Raising a lower bound with dressed operators: the π and unpaired electrons of triplet pyruvic acid with its C1–H9 bond stretched to 2.30 Å

Triplet pyruvic acid (C₃H₄O₃, SMILES CC(=O)C(=O)O, with its heavy atoms numbered from the left), with its C1–H9 bond stretched from 1.09 to 2.30 Å. Its heavy atoms lie in the xy plane. Bond lengths in Å: C2–O3 1.24; C2–C4 1.46; C4–O5 1.23. We keep 8 electrons in 6 localized ROHF/6-31G orbitals of the triplet, and freeze the other 38. Filled in the mean field: 1 = πz(C2–O3), 2 = pz(O6), 3 = πz(C4–O5). Half filled: 4 = p(O3), 5 = πz*(C2–O3). Empty: 6 = πz*(C2–C4–O5).

Let a_p and b_p remove an up and a down electron from orbital p, and E_pq = a_p†a_q + b_p†b_q. Then H = Σ h_pq E_pq + ½ Σ (pq|rs) (E_pq E_rs − δ_qr E_ps) is defined by these rounded integrals, with h_pq = h_qp and (pq|rs) = (qp|rs) = (rs|pq). Any others are set to zero. That can drop small repulsion integrals, apart from their mean field, which we add to h. With that and the rounding, this H is only a model of the active space. Energies are in millihartree.
h11 = −3051, h22 = −2664, h33 = −2455, h44 = −3017, h55 = −2389, h66 = −2221, h12 = −1, h13 = −24, h15 = 145, h16 = 50, h23 = −93, h25 = −9, h26 = −6, h35 = −84, h36 = 108, h56 = −5
(11|11) = 673, (11|22) = 201, (11|33) = 180, (11|44) = 633, (11|55) = 404, (11|66) = 257, (22|22) = 719, (22|33) = 266, (22|44) = 205, (22|55) = 233, (22|66) = 342, (33|33) = 584, (33|44) = 181, (33|55) = 281, (33|66) = 453, (44|44) = 734, (44|55) = 369, (44|66) = 248, (55|55) = 433, (55|66) = 346, (66|66) = 490
(13|13) = 2, (14|14) = 31, (15|15) = 91, (16|16) = 16, (23|23) = 8, (25|25) = 10, (26|26) = 43, (35|35) = 41, (36|36) = 113, (45|45) = 7, (46|46) = 2, (56|56) = 78
(11|12) = −7, (11|15) = −126, (11|16) = −29, (11|23) = 8, (11|25) = 9, (11|35) = 36, (11|36) = −16, (11|56) = 92, (22|12) = −4, (22|13) = 3, (22|15) = 11, (22|16) = −4, (22|25) = −56, (22|26) = 100, (22|35) = 17, (22|36) = −55, (22|56) = −49, (33|12) = 5, (33|13) = −11, (33|15) = 34, (33|16) = −6, (33|23) = −15, (33|25) = 23, (33|26) = −53, (33|35) = −75, (33|36) = 73, (33|56) = −99, (44|12) = −6, (44|13) = −3, (44|15) = −131, (44|16) = −35, (44|23) = 8, (44|25) = 7, (44|35) = 31, (44|36) = −17, (44|56) = 74, (55|13) = 9, (55|15) = 30, (55|16) = 22, (55|23) = 9, (55|25) = 14, (55|26) = −16, (55|35) = 32, (55|36) = −12, (55|56) = 70, (66|12) = 3, (66|13) = 3, (66|15) = 41, (66|16) = 5, (66|23) = 14, (66|25) = 15, (66|26) = −40, (66|35) = 2, (66|36) = −42, (66|56) = −53
(12|15) = 4, (12|26) = −2, (13|15) = 7, (13|16) = 4, (13|23) = 3, (13|35) = 7, (13|36) = −9, (13|56) = 6, (14|45) = −14, (14|46) = −5, (15|16) = 34, (15|25) = 2, (15|26) = −6, (15|35) = 4, (15|56) = 4, (16|35) = 6, (16|36) = −2, (16|56) = 16, (23|25) = 2, (23|26) = −7, (23|35) = 15, (23|36) = −28, (23|56) = 3, (25|26) = −20, (25|35) = −2, (25|36) = 4, (26|35) = 5, (26|56) = 10, (35|36) = −59, (35|56) = 28, (36|56) = −5, (45|46) = 2

E₀ is the lowest energy of this finite-basis H for 8 electrons with total spin 1. ⟨H⟩ is linear in the moments γ_pq = ⟨E_pq⟩ and Γ(pq|rs) = ⟨E_pq E_rs⟩ − δ_qr γ_ps, the spin-free one- and two-electron reduced density matrices (RDMs). As H is real, we can take the state to be real, with γ_pq = γ_qp and Γ(pq|rs) = Γ(rs|pq) = Γ(qp|sr). Minimizing ⟨H⟩ over all values of the moments that meet a chosen set of necessary conditions is a semidefinite program, and gives a lower bound (the variational 2-RDM method, or bootstrap).

Our operators are the excitations E_pq, the triplet excitations M_pq = √6 b_p†a_q, the singlet pairs S_pq = b_q a_p + b_p a_q, the triplet pairs T_pq = √6 a_q a_p, the hole pairs S† and T†, and c_p = √2 a_p and c†. The square roots only clear fractions. Averaging a state over all directions of its spin leaves γ and Γ unchanged, so we always do so, for trial states too. Then γ and Γ determine the averages of our operators' products, through ⟨a_p†a_q⟩ = γ_pq/2, ⟨a_p†b_r†b_s a_q⟩ = [2Γ(pq|rs) + Γ(ps|rq)]/6 and ⟨a_p†a_r†a_s a_q⟩ = [Γ(pq|rs) − Γ(ps|rq)]/6, and the same with a and b exchanged.

The N-representability conditions that we impose are:
- Sum rules, two for the number of electrons and one for the total spin: Σ γ_pp = 8, Σ_r Γ(pq|rr) = 7γ_pq and Σ Γ(pq|qp) = −20.
- The square O†O has ⟨O†O⟩ ≥ 0 for every real combination O of the operators in a chosen basis, so that their moment matrix ⟨A†B⟩ is positive semidefinite. It has a block for each type of operator, and the constant 1 counts as type E. Complete blocks give the P (S, T), Q (S†, T†) and G (E, M) conditions.

For a cubic operator O, the three-body terms cancel in the anticommutator {O†, O} = O†O + OO†, which we take as its square. So ⟨{O†, O}⟩ ≥ 0 is one more condition on the same moments (Erdahl). Cubic operators in the basis get blocks of their own, with entries ⟨{A†, B}⟩. The blocks Ec and Ma hold the products E_pq c_r (spin 1/2) and M_pq a_r (spin 3/2), and if complete they give the T2 condition. Sc and Ta hold S_pq c_r (spin 1/2) and T_pq a_r (spin 3/2), and give T1. Not all are independent, as S_pq c_r + S_qr c_p + S_rp c_q = 0.

This H is small enough to diagonalize, so we do that first. To make a trial state, we take the main kets of the exact lowest state, and optimize and round their amplitudes. This trial state, which we don't normalize, gives an upper bound. In its kets, pq creates the singlet pair a_p†b_q† + a_q†b_p†, pp creates a_p†b_p†, and a lone p creates a_p†.
ψ = 200|11 22 33 4 5⟩ − 24|11 22 66 4 5⟩ − 15|11 22 55 4 6⟩ − 13|11 22 56 3 4⟩ + 12|11 22 55 3 4⟩ − 5|11 33 66 4 5⟩ + 5|22 33 55 4 6⟩ − 3|11 33 55 4 6⟩ − 3|22 33 66 1 4⟩ + 2|11 22 33 4 6⟩ − 2|11 23 55 4 6⟩ − 2|11 33 55 2 4⟩ − 2|11 33 66 2 4⟩ + 2|22 33 45 1 6⟩ − 2|22 33 66 4 5⟩ + |11 22 36 4 5⟩ − |11 23 66 4 5⟩ + |11 33 56 2 4⟩ − |16 22 55 3 4⟩ + |26 33 55 1 4⟩
Its energy is U ≈ −13162.441, and its correlation energy, counted from its first ket, is 23. The orbitals hold 2.00, 2.00, 1.95, 1.00, 1.01 and 0.04 electrons. By the gap we mean U minus the lower bound, and by a gain or loss a rise or fall of the lower bound. We also use E₀ to judge our progress and decide when to stop.

We start with every linear and quadratic operator in the basis. The bound is then −13170.49.

The solver's cost grows with the size of the moment matrix, so here we add dressed operators: fixed combinations of up to 7 terms, each of which takes only one row. To find candidates, we take the matrix that each cubic block would have if it were complete, as 1 − θ times its value at the minimizer plus θ times its value in ψ. We search it for small submatrices with a negative eigenvalue, and round the lowest eigenvectors of the most promising. There are three ways to use each: imposing only its own square, adding it to the basis as one operator, so that it can mix with the others in its block, and adding each of its terms separately. Each way includes the one before. At each step we try each candidate as one operator, and keep the one that gains most. Afterwards we compare the three ways for the winner and a random sample of the others. Choices are made before rounding, and ties or very near ties are broken arbitrarily. Gains, losses and computed bounds follow from the rounded gaps, so a very small gain or loss shows as zero. Moments, matrix entries, weights and other diagnostics are each rounded from unrounded values, so they can disagree in the last digits, or show as zero when small. Numbers are computed in floating point unless they are called proved. Proved bounds are rounded outwards, and the windows between them come from the printed numbers, as do percentages. By the minimizer we mean the optimal moments, taken near their analytic centre if they aren't unique.

The dual solution is a certificate: it writes ⟨H⟩ as the bound plus nonnegative terms, such as weighted squares. A term's slack is its value in ψ, so the slacks add up to the gap and show where the bound, or ψ, falls short. In a tight certificate, an operator's square can therefore have a large weight only if the operator nearly annihilates ψ. A certificate's split into squares isn't unique, so squares that we quote in different places can come from different splits.

Step 1. The gap is 8.05. We try 11 candidates, and show 4.
The minimizer has Γ(66|66) = 0.062 (0.030 in ψ). For A = M63a6, B = M35a6 and C = M55a6,
⟨{A†, A}⟩ = 3γ66 − Γ(33|66) − 2Γ(36|63) − 3Γ(66|66) = 0.022
⟨{A†, B}⟩ = −3Γ(35|36) = −0.25, ⟨{B†, B}⟩ = 3γ33 − 2Γ(33|55) − 2Γ(33|66) − Γ(35|53) − Γ(36|63) + Γ(55|66) − Γ(56|65) = 3.06
⟨{A†, C}⟩ = −2Γ(35|56) − Γ(36|55) = 0.24, ⟨{B†, C}⟩ = 3γ35 − 3Γ(35|55) − 2Γ(35|66) − Γ(36|65) = 0.00, ⟨{C†, C}⟩ = 3γ55 − 3Γ(55|55) − Γ(55|66) − 2Γ(56|65) = 2.89
So O = A + 0.1B − 0.1C has ⟨{O†, O}⟩ = −0.017, against 0.018 in ψ.
θ | O | ⟨{O†, O}⟩ | in ψ | gain from its square | as one operator | as separate terms
0 | E43c6 − 0.9 E46c3 | −0.15 | 0.023 | 0.90 | 0.90 | 0.90
0 | E34c3 + 0.5 E33c4 | −0.044 | 0.0060 | 0.80 | 0.80 | 0.80
0 | M63a6 + 0.1 M35a6 − 0.1 M55a6 | −0.017 | 0.018 | 0.02 | 0.02 | 0.03
0.7 | S46c3 − 0.9 S34c6 − 0.3 S45c3 | −0.18 | 0.025 | 1.23 | 1.23 | 1.29
We keep S46c3 − 0.9 S34c6 − 0.3 S45c3. Since S34c6 takes an electron from the nearly empty πz*(C2–C4–O5), and its adjoint puts an electron into the nearly full πz(C4–O5), both nearly annihilate ψ, and its square averages to only 0.0090 there.

Step 2. The gap is 6.82. We try 13 candidates, and show 6.
Terms with most slack, taking at most one from each block: the square of S66 − 0.89 S56 + 0.49 S55 + 0.18 S33 + … with weight 32 has 1.1; the square of E66 + 0.92 E33 + 0.82 E22 − 4.64 + … with weight 160 has 1.1.
The minimizer has Γ(11|33) = 3.82 (3.90 in ψ) and γ66 = 0.065 (0.044 in ψ). For A = S13c6, B = S16c3 and C = S55c3,
⟨{A†, A}⟩ = 4 − 2γ11 − 2γ33 − 2γ66 + 2Γ(11|33) + Γ(11|66) + 2Γ(13|31) + Γ(33|66) = −0.014
⟨{A†, B}⟩ = −2 + γ11 + γ33 + γ66 − Γ(11|33) − Γ(11|66) − Γ(13|31) − Γ(16|61) + Γ(36|63) = 0.011, ⟨{B†, B}⟩ = 4 − 2γ11 − 2γ33 − 2γ66 + Γ(11|33) + 2Γ(11|66) + 2Γ(16|61) + Γ(33|66) = 0.00
⟨{A†, C}⟩ = −2Γ(15|65) = 0.015, ⟨{B†, C}⟩ = 4Γ(15|65) = −0.030, ⟨{C†, C}⟩ = 8 − 4γ33 − 8γ55 + 4Γ(33|55) + 4Γ(55|55) = 0.04
So O = A − 0.9B − 0.6C has ⟨{O†, O}⟩ = −0.070, against 0.040 in ψ.
θ | O | ⟨{O†, O}⟩ | in ψ | gain from its square | as one operator | as separate terms
0 | E56c3 − 0.8 E53c6 + 0.2 E53c3 − 0.2 E56c6 + 0.1 E36c6 | −0.044 | 0.033 | 0.15 | 0.15 | 0.16
0.7 | E56c3 − 0.6 E53c6 − 0.2 E56c6 + 0.15 E53c3 + 0.1 E36c6 + 0.05 E22c6 + 0.05 E56c5 | −0.055 | 0.011 | 0.35 | 0.35 | 0.37
0 | M33a6 − 0.7 M11a6 − 0.5 M11a5 − 0.5 M65a6 + 0.1 M35a6 − 0.1 M53a5 | −0.0052 | 0.021 | 0.01 | 0.01 | 0.02
0 | S13c6 − 0.9 S16c3 − 0.6 S55c3 | −0.070 | 0.040 | 0.26 | 0.26 | 0.27
0.7 | S56c3 − 0.8 S35c6 − 0.5 S55c3 − 0.1 S33c5 + 0.1 S66c5 + 0.03 S11c3 | −0.10 | 0.014 | 0.59 | 0.59 | 0.84
0 | S56c3 − 0.9 S35c6 − 0.7 S55c3 − 0.1 S33c5 + 0.1 S66c5 | −0.11 | 0.020 | 0.35 | 0.35 | 0.58
We keep S56c3 − 0.8 S35c6 − 0.5 S55c3 − 0.1 S33c5 + 0.1 S66c5 + 0.03 S11c3. To see why S56c3 and S33c5 go together, note that S56c3|11 22 56 3 4⟩ = −S33c5|11 22 33 4 5⟩ and S56c3|11 22 36 4 5⟩ = −0.5 S33c5|11 22 33 4 5⟩. In ψ, |11 22 56 3 4⟩, |11 22 36 4 5⟩ and |11 22 33 4 5⟩ have amplitudes −13, 1 and 200, so they cancel in S56c3 − 0.062 S33c5. Its square averages to 0.016 in ψ, against 0.034 for S56c3 alone.

Step 3. The gap is 6.23. We try 14 candidates, and show 5.
The minimizer has Γ(45|64) = 0.04 (−0.01 in ψ; coefficient 4 in ⟨H⟩, counting every term with this moment) and Γ(34|43) = −1.013 (−0.980 in ψ; coefficient 0 in ⟨H⟩). For A = E43c6, B = E46c3, C = E45c3 and D = E43c3,
⟨{A†, A}⟩ = 2γ44 + Γ(33|66) + 2Γ(34|43) − Γ(44|66) = −0.004
⟨{A†, B}⟩ = −γ44 − Γ(34|43) + Γ(36|63) − Γ(46|64) = 0.007, ⟨{B†, B}⟩ = 2γ44 − Γ(33|44) + Γ(33|66) + 2Γ(46|64) = 0.012
⟨{A†, C}⟩ = Γ(35|63) − Γ(45|64) = −0.007, ⟨{B†, C}⟩ = Γ(33|56) + 2Γ(45|64) = 0.014, ⟨{C†, C}⟩ = 2γ44 − Γ(33|44) + Γ(33|55) + 2Γ(45|54) = 0.029
⟨{A†, D}⟩ = Γ(33|36) − Γ(34|46) − Γ(36|44) = 0.01, ⟨{B†, D}⟩ = Γ(33|36) + Γ(34|46) = −0.08, ⟨{C†, D}⟩ = Γ(33|35) + Γ(34|45) = 0.08, ⟨{D†, D}⟩ = γ44 + Γ(33|33) − Γ(33|44) = 0.97
So O = A − B + 0.7C − 0.1D has ⟨{O†, O}⟩ = −0.041, against 0.020 in ψ.
θ | O | ⟨{O†, O}⟩ | in ψ | gain from its square | as one operator | as separate terms
0 | E43c6 − E46c3 + 0.7 E45c3 − 0.1 E43c3 | −0.041 | 0.020 | 0.15 | 0.15 | 0.16
0 | M65a6 − 0.9 M63a6 + 0.3 M11a5 + 0.3 M11a6 − 0.3 M53a6 − 0.1 M35a6 + 0.1 M55a6 | −0.038 | 0.028 | 0.04 | 0.04 | 0.05
0 | S13c6 − 0.8 S16c3 − 0.6 S55c3 + 0.2 S33c6 | −0.053 | 0.037 | 0.16 | 0.18 | 0.39
0.7 | S66c3 − 0.9 S56c3 + 0.5 S35c6 + 0.5 S55c3 + 0.1 S33c5 + 0.05 S25c3 + 0.04 S22c3 | −0.062 | 0.0079 | 0.51 | 0.58 | 0.76
0 | S55c1 + S56c1 | −0.028 | 0.016 | 0.09 | 0.10 | 0.10
We keep S66c3 − 0.9 S56c3 + 0.5 S35c6 + 0.5 S55c3 + 0.1 S33c5 + 0.05 S25c3 + 0.04 S22c3. Since S35c6 takes an electron from the nearly empty πz*(C2–C4–O5), and its adjoint puts an electron into the nearly full πz(C4–O5), both nearly annihilate ψ, and its square averages to only 0.013 there.

Step 4. The gap is 5.65. We try 9 candidates, and show 5.
Slack in each block or other part of the certificate, leaving out any that rounds to zero: E 2.5, M 0.2, S 0.3, S† 2.0, T† 0.2, Sc 0.5.
The minimizer has Γ(34|43) = −1.015 (−0.980 in ψ; coefficient 0 in ⟨H⟩) and Γ(45|64) = 0.027 (−0.006 in ψ; coefficient 4 in ⟨H⟩). For A = E43c6, B = E46c3, C = E45c3 and D = E43c3,
⟨{A†, A}⟩ = 2γ44 + Γ(33|66) + 2Γ(34|43) − Γ(44|66) = −0.005
⟨{A†, B}⟩ = −γ44 − Γ(34|43) + Γ(36|63) − Γ(46|64) = 0.008, ⟨{B†, B}⟩ = 2γ44 − Γ(33|44) + Γ(33|66) + 2Γ(46|64) = 0.011
⟨{A†, C}⟩ = Γ(35|63) − Γ(45|64) = −0.007, ⟨{B†, C}⟩ = Γ(33|56) + 2Γ(45|64) = 0.014, ⟨{C†, C}⟩ = 2γ44 − Γ(33|44) + Γ(33|55) + 2Γ(45|54) = 0.031
⟨{A†, D}⟩ = Γ(33|36) − Γ(34|46) − Γ(36|44) = 0.00, ⟨{B†, D}⟩ = Γ(33|36) + Γ(34|46) = −0.07, ⟨{C†, D}⟩ = Γ(33|35) + Γ(34|45) = 0.08, ⟨{D†, D}⟩ = γ44 + Γ(33|33) − Γ(33|44) = 0.96
So O = A − 0.9B + 0.6C − 0.1D has ⟨{O†, O}⟩ = −0.035, against 0.018 in ψ.
θ | O | ⟨{O†, O}⟩ | in ψ | gain from its square | as one operator | as separate terms
0 | E46c3 − 0.9 E43c6 − 0.6 E45c3 − 0.1 E41c3 + 0.1 E43c3 − 0.1 E46c6 | −0.046 | 0.030 | 0.16 | 0.16 | 0.25
0 | E43c6 − 0.9 E46c3 + 0.6 E45c3 − 0.1 E43c3 | −0.035 | 0.018 | 0.15 | 0.15 | 0.16
0.7 | M33a5 − 0.82 M11a5 − 0.2 M11a6 − 0.13 M31a3 + 0.06 M35a6 + 0.06 M53a5 − 0.06 M63a5 | −0.0078 | 0.0028 | 0.01 | 0.01 | 0.02
0 | S55c1 + S56c1 − 0.04 S33c1 | −0.049 | 0.0048 | 0.21 | 0.22 | 0.25
0 | S55c1 + 0.9 S56c1 + 0.5 S36c1 | −0.046 | 0.011 | 0.16 | 0.17 | 0.20
We keep S55c1 + S56c1 − 0.04 S33c1.

Step 5. The gap is 5.43. We try 13 candidates, and show 5.
The minimizer has γ44 = 1.04 (1.00 in ψ) and Γ(34|43) = −1.02 (−0.98 in ψ; coefficient 0 in ⟨H⟩). For A = S34c6, B = S46c3, C = S45c6 and D = S14c3,
⟨{A†, A}⟩ = 4 − 2γ33 − 2γ44 − 2γ66 + 2Γ(33|44) + Γ(33|66) + 2Γ(34|43) + Γ(44|66) = −0.004
⟨{A†, B}⟩ = −2 + γ33 + γ44 + γ66 − Γ(33|44) − Γ(34|43) + Γ(36|63) − Γ(44|66) − Γ(46|64) = 0.008, ⟨{B†, B}⟩ = 4 − 2γ33 − 2γ44 − 2γ66 + Γ(33|44) + Γ(33|66) + 2Γ(44|66) + 2Γ(46|64) = 0.014
⟨{A†, C}⟩ = −2γ35 + 2Γ(34|45) + 2Γ(35|44) + Γ(35|66) = 0.009, ⟨{B†, C}⟩ = γ35 − Γ(34|45) − Γ(35|44) + Γ(36|65) = −0.009, ⟨{C†, C}⟩ = 4 − 2γ44 − 2γ55 − 2γ66 + 2Γ(44|55) + Γ(44|66) + 2Γ(45|54) + Γ(55|66) = 0.04
⟨{A†, D}⟩ = γ16 + Γ(13|36) − Γ(14|46) − Γ(16|44) = −0.05, ⟨{B†, D}⟩ = −2γ16 + 2Γ(14|46) + Γ(16|33) + 2Γ(16|44) = 0.09, ⟨{C†, D}⟩ = Γ(15|36) = 0.00, ⟨{D†, D}⟩ = 4 − 2γ11 − 2γ33 − 2γ44 + Γ(11|33) + 2Γ(11|44) + 2Γ(14|41) + Γ(33|44) = 1.95
So O = A − 0.6B − 0.3C + 0.05D has ⟨{O†, O}⟩ = −0.019, against 0.021 in ψ.
θ | O | ⟨{O†, O}⟩ | in ψ | gain from its square | as one operator | as separate terms
0 | E46c3 − 0.9 E43c6 − 0.6 E45c3 − 0.1 E41c3 + 0.1 E43c3 − 0.1 E46c6 | −0.056 | 0.030 | 0.19 | 0.19 | 0.27
0.7 | E31c6 − 0.12 E61c3 − 0.12 E63c1 + 0.08 E51c3 − 0.07 E51c5 + 0.07 E53c1 + 0.06 E31c3 | −0.019 | 0.0025 | 0.11 | 0.11 | 0.12
0 | M65a6 + 0.6 M11a5 + 0.4 M11a6 − 0.4 M51a6 | −0.010 | 0.027 | 0.01 | 0.01 | 0.01
0.7 | S16c3 + 0.6 S55c3 + 0.5 S56c3 − 0.4 S33c6 + 0.2 S15c6 − 0.2 S16c5 + 0.1 S66c1 | −0.040 | 0.010 | 0.19 | 0.22 | 0.74
0 | S34c6 − 0.6 S46c3 − 0.3 S45c6 + 0.05 S14c3 | −0.019 | 0.021 | 0.26 | 0.29 | 0.30
We keep S34c6 − 0.6 S46c3 − 0.3 S45c6 + 0.05 S14c3.

Step 6. The gap is 5.14. We try 14 candidates, and show 5.
The minimizer has Γ(11|33) = 3.83 (3.90 in ψ). For A = S13c6 and B = S12c6,
⟨{A†, A}⟩ = 4 − 2γ11 − 2γ33 − 2γ66 + 2Γ(11|33) + Γ(11|66) + 2Γ(13|31) + Γ(33|66) = −0.010
⟨{A†, B}⟩ = −2γ23 + 2Γ(11|23) + 2Γ(12|31) + Γ(23|66) = 0.013, ⟨{B†, B}⟩ = 4 − 2γ11 − 2γ22 − 2γ66 + 2Γ(11|22) + Γ(11|66) + 2Γ(12|21) + Γ(22|66) = 0.07
So O = A − 0.2B has ⟨{O†, O}⟩ = −0.012, against 0.013 in ψ.
θ | O | ⟨{O†, O}⟩ | in ψ | gain from its square | as one operator | as separate terms
0 | M65a6 + 0.7 M11a5 − 0.5 M51a6 + 0.3 M11a6 − 0.3 M33a5 + 0.06 M63a5 | −0.012 | 0.035 | 0.01 | 0.01 | 0.01
0 | S16c3 + S55c3 − 0.9 S13c6 + 0.1 S25c3 + 0.1 S33c5 | −0.091 | 0.057 | 0.08 | 0.17 | 0.48
0.7 | S16c3 − 0.8 S13c6 + 0.8 S55c3 + 0.6 S56c3 − 0.5 S33c6 + 0.3 S15c6 − 0.3 S16c5 | −0.094 | 0.026 | 0.14 | 0.20 | 0.69
0 | S13c6 − 0.2 S12c6 | −0.012 | 0.013 | 0.05 | 0.06 | 0.07
0 | S16c3 + 0.6 S55c3 + 0.3 S56c3 | −0.025 | 0.016 | 0.04 | 0.10 | 0.38
We keep S16c3 − 0.8 S13c6 + 0.8 S55c3 + 0.6 S56c3 − 0.5 S33c6 + 0.3 S15c6 − 0.3 S16c5.

Step 7. The gap is 4.94. We try 11 candidates, and show 4.
Terms with most slack: the square of E66 + 0.93 E33 + 0.9 E22 − 4.83 + … with weight 165 has 0.9; the square of S11† + 0.36 S55† + 0.27 S26† + 0.23 S35† + … with weight 66 has 0.7.
The minimizer has Γ(34|43) = −1.015 (−0.980 in ψ; coefficient 0 in ⟨H⟩) and Γ(46|64) = −0.058 (−0.026 in ψ; coefficient 2 in ⟨H⟩). For A = E43c6, B = E46c3, C = E45c3 and D = E43c3,
⟨{A†, A}⟩ = 2γ44 + Γ(33|66) + 2Γ(34|43) − Γ(44|66) = −0.015
⟨{A†, B}⟩ = −γ44 − Γ(34|43) + Γ(36|63) − Γ(46|64) = 0.013, ⟨{B†, B}⟩ = 2γ44 − Γ(33|44) + Γ(33|66) + 2Γ(46|64) = 0.005
⟨{A†, C}⟩ = Γ(35|63) − Γ(45|64) = −0.005, ⟨{B†, C}⟩ = Γ(33|56) + 2Γ(45|64) = 0.014, ⟨{C†, C}⟩ = 2γ44 − Γ(33|44) + Γ(33|55) + 2Γ(45|54) = 0.04
⟨{A†, D}⟩ = Γ(33|36) − Γ(34|46) − Γ(36|44) = 0.00, ⟨{B†, D}⟩ = Γ(33|36) + Γ(34|46) = −0.06, ⟨{C†, D}⟩ = Γ(33|35) + Γ(34|45) = 0.09, ⟨{D†, D}⟩ = γ44 + Γ(33|33) − Γ(33|44) = 0.96
So O = A − 0.7B + 0.3C − 0.1D has ⟨{O†, O}⟩ = −0.040, against 0.015 in ψ.
θ | O | ⟨{O†, O}⟩ | in ψ | gain from its square | as one operator | as separate terms
0 | E43c6 − 0.7 E46c3 + 0.3 E45c3 − 0.1 E43c3 | −0.040 | 0.015 | 0.12 | 0.12 | 0.17
0 | S66c1 + 0.12 S33c1 − 0.04 S11c5 + 0.04 S22c1 | −0.015 | 0.0065 | 0.02 | 0.14 | 0.17
0.7 | S66c1 + 0.12 S33c1 + 0.1 S15c6 + 0.03 S22c1 − 0.02 S11c5 − 0.02 S23c1 + 0.02 S25c1 | −0.019 | 0.0017 | 0.04 | 0.18 | 0.29
0 | S34c6 − 0.4 S45c6 − 0.4 S46c3 + 0.3 S45c3 − 0.2 S24c6 | −0.0082 | 0.018 | 0.05 | 0.09 | 0.13
We keep S66c1 + 0.12 S33c1 + 0.1 S15c6 + 0.03 S22c1 − 0.02 S11c5 − 0.02 S23c1 + 0.02 S25c1. Note that S66c1|11 22 66 4 5⟩ = S33c1|11 22 33 4 5⟩. These kets have amplitudes −24 and 200 in ψ, so they cancel in S66c1 + 0.12 S33c1. Its square averages to 0.0070 in ψ, against 0.12 for S66c1 alone.

Step 8. The gap is 4.76. We try 10 candidates, and show 6.
The minimizer has Γ(46|64) = −0.056 (−0.026 in ψ; coefficient 2 in ⟨H⟩) and Γ(34|43) = −1.009 (−0.980 in ψ; coefficient 0 in ⟨H⟩). For A = E46c3, B = E43c6 and C = E46c5,
⟨{A†, A}⟩ = 2γ44 − Γ(33|44) + Γ(33|66) + 2Γ(46|64) = 0.005
⟨{A†, B}⟩ = −γ44 − Γ(34|43) + Γ(36|63) − Γ(46|64) = 0.009, ⟨{B†, B}⟩ = 2γ44 + Γ(33|66) + 2Γ(34|43) − Γ(44|66) = −0.003
⟨{A†, C}⟩ = −Γ(35|44) + Γ(35|66) = −0.10, ⟨{B†, C}⟩ = −Γ(34|45) + Γ(36|65) = 0.00, ⟨{C†, C}⟩ = 2γ44 − Γ(44|55) + 2Γ(46|64) + Γ(55|66) = 0.99
So O = A − 0.9B + 0.1C has ⟨{O†, O}⟩ = −0.024, against 0.023 in ψ.
θ | O | ⟨{O†, O}⟩ | in ψ | gain from its square | as one operator | as separate terms
0 | E46c3 − 0.7 E43c6 − 0.4 E45c3 + 0.1 E43c3 − 0.1 E46c6 | −0.034 | 0.013 | 0.07 | 0.07 | 0.12
0 | E46c3 − 0.9 E43c6 + 0.1 E46c5 | −0.024 | 0.023 | 0.03 | 0.03 | 0.03
0 | E46c3 − 0.8 E43c6 − 0.6 E45c3 + 0.1 E43c3 | −0.038 | 0.015 | 0.10 | 0.10 | 0.10
0 | E43c6 − 0.7 E46c3 | −0.014 | 0.018 | 0.01 | 0.01 | 0.01
0 | S56c3 − 0.6 S35c6 − 0.1 S33c5 + 0.1 S66c5 + 0.04 S11c3 | −0.020 | 0.016 | 0.13 | 0.24 | 0.45
0 | S56c3 − 0.1 S33c5 + 0.08 S66c5 + 0.03 S11c3 | −0.0086 | 0.017 | 0.05 | 0.27 | 0.40
We keep S56c3 − 0.1 S33c5 + 0.08 S66c5 + 0.03 S11c3.

Step 9. The gap is 4.49. We try 8 candidates, and show 4.
The minimizer has Γ(46|64) = −0.053 (−0.026 in ψ; coefficient 2 in ⟨H⟩) and Γ(34|43) = −1.008 (−0.980 in ψ; coefficient 0 in ⟨H⟩). For A = E46c3, B = E43c6 and C = E43c3,
⟨{A†, A}⟩ = 2γ44 − Γ(33|44) + Γ(33|66) + 2Γ(46|64) = 0.001
⟨{A†, B}⟩ = −γ44 − Γ(34|43) + Γ(36|63) − Γ(46|64) = 0.009, ⟨{B†, B}⟩ = 2γ44 + Γ(33|66) + 2Γ(34|43) − Γ(44|66) = −0.001
⟨{A†, C}⟩ = Γ(33|36) + Γ(34|46) = −0.07, ⟨{B†, C}⟩ = Γ(33|36) − Γ(34|46) − Γ(36|44) = 0.01, ⟨{C†, C}⟩ = γ44 + Γ(33|33) − Γ(33|44) = 0.96
So O = A − 0.9B + 0.1C has ⟨{O†, O}⟩ = −0.022, against 0.018 in ψ.
θ | O | ⟨{O†, O}⟩ | in ψ | gain from its square | as one operator | as separate terms
0 | E46c3 − 0.8 E43c6 + 0.1 E46c5 | −0.020 | 0.021 | 0.02 | 0.02 | 0.03
0 | E46c3 − 0.9 E43c6 + 0.1 E43c3 | −0.022 | 0.018 | 0.02 | 0.02 | 0.02
0 | S35c6 − 0.8 S36c5 + 0.6 S13c6 − 0.5 S36c1 − 0.4 S15c6 − 0.4 S55c6 − 0.3 S11c6 | −0.038 | 0.035 | 0.05 | 0.08 | 0.31
0 | S35c6 − 0.7 S36c5 − 0.4 S15c6 − 0.4 S55c6 − 0.3 S11c6 | −0.018 | 0.027 | 0.02 | 0.09 | 0.24
We keep S35c6 − 0.7 S36c5 − 0.4 S15c6 − 0.4 S55c6 − 0.3 S11c6.

Step 10. The gap is 4.40. We try 8 candidates, and show 5.
The minimizer has Γ(45|64) = 0.026 (−0.006 in ψ; coefficient 4 in ⟨H⟩) and Γ(46|64) = −0.053 (−0.026 in ψ; coefficient 2 in ⟨H⟩). For A = E46c3, B = E45c3 and C = E43c3,
⟨{A†, A}⟩ = 2γ44 − Γ(33|44) + Γ(33|66) + 2Γ(46|64) = 0.003
⟨{A†, B}⟩ = Γ(33|56) + 2Γ(45|64) = 0.013, ⟨{B†, B}⟩ = 2γ44 − Γ(33|44) + Γ(33|55) + 2Γ(45|54) = 0.026
⟨{A†, C}⟩ = Γ(33|36) + Γ(34|46) = −0.07, ⟨{B†, C}⟩ = Γ(33|35) + Γ(34|45) = 0.08, ⟨{C†, C}⟩ = γ44 + Γ(33|33) − Γ(33|44) = 0.97
So O = A − 0.6B + 0.1C has ⟨{O†, O}⟩ = −0.017, against 0.0074 in ψ.
θ | O | ⟨{O†, O}⟩ | in ψ | gain from its square | as one operator | as separate terms
0 | E46c3 − 0.5 E43c6 − 0.5 E45c3 + 0.1 E43c3 − 0.1 E46c6 | −0.028 | 0.010 | 0.07 | 0.07 | 0.10
0 | E46c3 − 0.6 E45c3 + 0.1 E43c3 | −0.017 | 0.0074 | 0.05 | 0.05 | 0.06
0 | S13c6 − 0.7 S36c1 − 0.5 S15c6 + 0.4 S33c6 − 0.3 S12c6 − 0.2 S55c6 − 0.04 S33c1 | −0.014 | 0.029 | 0.03 | 0.11 | 0.30
0 | S13c6 − 0.8 S36c1 − 0.3 S12c6 − 0.3 S15c6 + 0.3 S33c6 − 0.04 S33c1 | −0.010 | 0.022 | 0.02 | 0.09 | 0.27
0 | S46c3 − 0.5 S34c6 + 0.3 S45c1 − 0.2 S46c2 − 0.1 S56c4 | −0.0086 | 0.016 | 0.03 | 0.13 | 0.16
We keep S46c3 − 0.5 S34c6 + 0.3 S45c1 − 0.2 S46c2 − 0.1 S56c4.

Step 11. The gap is 4.27. We try 9 candidates, and show 5.
θ | O | ⟨{O†, O}⟩ | in ψ | gain from its square | as one operator | as separate terms
0 | E43c6 − 0.9 E46c3 + 0.4 E45c3 − 0.1 E43c3 + 0.1 E46c6 | −0.048 | 0.017 | 0.06 | 0.06 | 0.08
0 | E43c6 − 0.7 E46c3 − 0.1 E43c3 | −0.027 | 0.017 | 0.04 | 0.04 | 0.05
0 | S36c1 − 0.6 S13c6 + 0.4 S36c5 + 0.03 S33c1 | −0.0074 | 0.012 | 0.01 | 0.05 | 0.13
0.7 | S56c1 + 0.8 S55c1 + 0.3 S56c3 − 0.04 S33c1 + 0.03 S35c1 − 0.02 S33c5 + 0.01 S23c1 | −0.010 | 0.0021 | 0.08 | 0.11 | 0.18
0.7 | S56c1 + 0.8 S55c1 + 0.3 S56c3 − 0.04 S33c1 + 0.03 S35c1 − 0.02 S33c5 | −0.0086 | 0.0025 | 0.06 | 0.10 | 0.15
We keep S56c1 + 0.8 S55c1 + 0.3 S56c3 − 0.04 S33c1 + 0.03 S35c1 − 0.02 S33c5 + 0.01 S23c1.

Step 12. The gap is 4.16. We try 9 candidates, and show 4.
Slack by part: E 1.31, M 0.18, S 0.16, S† 1.42, T† 0.17, Sc 0.92.
θ | O | ⟨{O†, O}⟩ | in ψ | gain from its square | as one operator | as separate terms
0 | E43c6 − 0.7 E46c3 + 0.1 E46c6 | −0.025 | 0.017 | 0.03 | 0.03 | 0.04
0 | E46c3 − 0.9 E43c6 − 0.5 E45c3 + 0.1 E43c3 − 0.1 E46c6 | −0.053 | 0.016 | 0.07 | 0.07 | 0.08
0.7 | E46c3 − 0.6 E43c6 − 0.5 E45c3 + 0.2 E45c2 + 0.1 E43c3 − 0.06 E46c6 | −0.043 | 0.0086 | 0.09 | 0.09 | 0.10
0 | E43c6 − E46c3 + 0.5 E45c3 − 0.1 E43c3 | −0.049 | 0.019 | 0.07 | 0.07 | 0.08
We keep E46c3 − 0.6 E43c6 − 0.5 E45c3 + 0.2 E45c2 + 0.1 E43c3 − 0.06 E46c6. Note that E46c3|11 22 56 3 4⟩ = E43c3|11 22 33 4 5⟩ and E46c3|11 22 36 4 5⟩ = E43c3|11 22 33 4 5⟩. In ψ, |11 22 56 3 4⟩, |11 22 36 4 5⟩ and |11 22 33 4 5⟩ have amplitudes −13, 1 and 200, so they cancel in E46c3 + 0.06 E43c3. Its square averages to 0.0081 in ψ, against 0.013 for E46c3 alone.

With 12 dressed operators, the bound is −13166.51 and the gap is 4.07. We stop here to keep the program small. The operators' squares alone would leave a gap of 4.75, and their separate terms (40 operators) would leave 3.61.
For comparison, a greedy search with up to 12 plain operators, which also adds many operators at once and prunes them, picks these, with the gap after each: S34c6 → 7.15; S36c4 → 6.86; S33c5, S35c6, S55c3, S56c3 and S66c5 → 6.31; S66c3 → 6.05; S55c1 and S56c1 → 5.62; S16c3 → 5.39; S11c3 → 5.18.

Completing every cubic block would leave a gap of 1.045.

The sum-of-squares certificate for the conditions that we chose, rounded to rational numbers and verified in exact arithmetic, proves E₀ ≥ −13166.52. These are some of its main squares:
weight | operator | slack
269 | E66 + 0.94 E33 + 0.93 E22 − 4.57 + … | 0.66
142 | E36 + 0.13 E23 + 0.12 E63 − 0.1 E31 + … | 0.12
119 | S33† + 0.39 S36† − 0.37 S35† − 0.29 S26† + … | 0.03
20 | S66 + 0.14 S55 + 0.13 S56 − 0.12 S36 + … | 0.16
16 | M36 + 0.95 M26 + 0.5 M16 − 0.49 M23 + … | 0.17
14 | S34c6 − 0.97 S46c3 − 0.29 S45c6 − 0.24 S45c1 + … | 0.38
Note that E36|11 22 66 4 5⟩ = E63|11 22 33 4 5⟩. These kets have amplitudes −24 and 200 in ψ, so they cancel in E36 + 0.12 E63. Its square averages to 0.0086 in ψ, against 0.036 for E36 alone.

With the trial state, we have proved −13166.52 ≤ E₀ ≤ −13162.44, a window of 4.08, or 18% of ψ's correlation energy. Our earlier diagonalization gave E₀ ≈ −13162.60, so the lower bound is off by 3.92 and the upper by 0.16.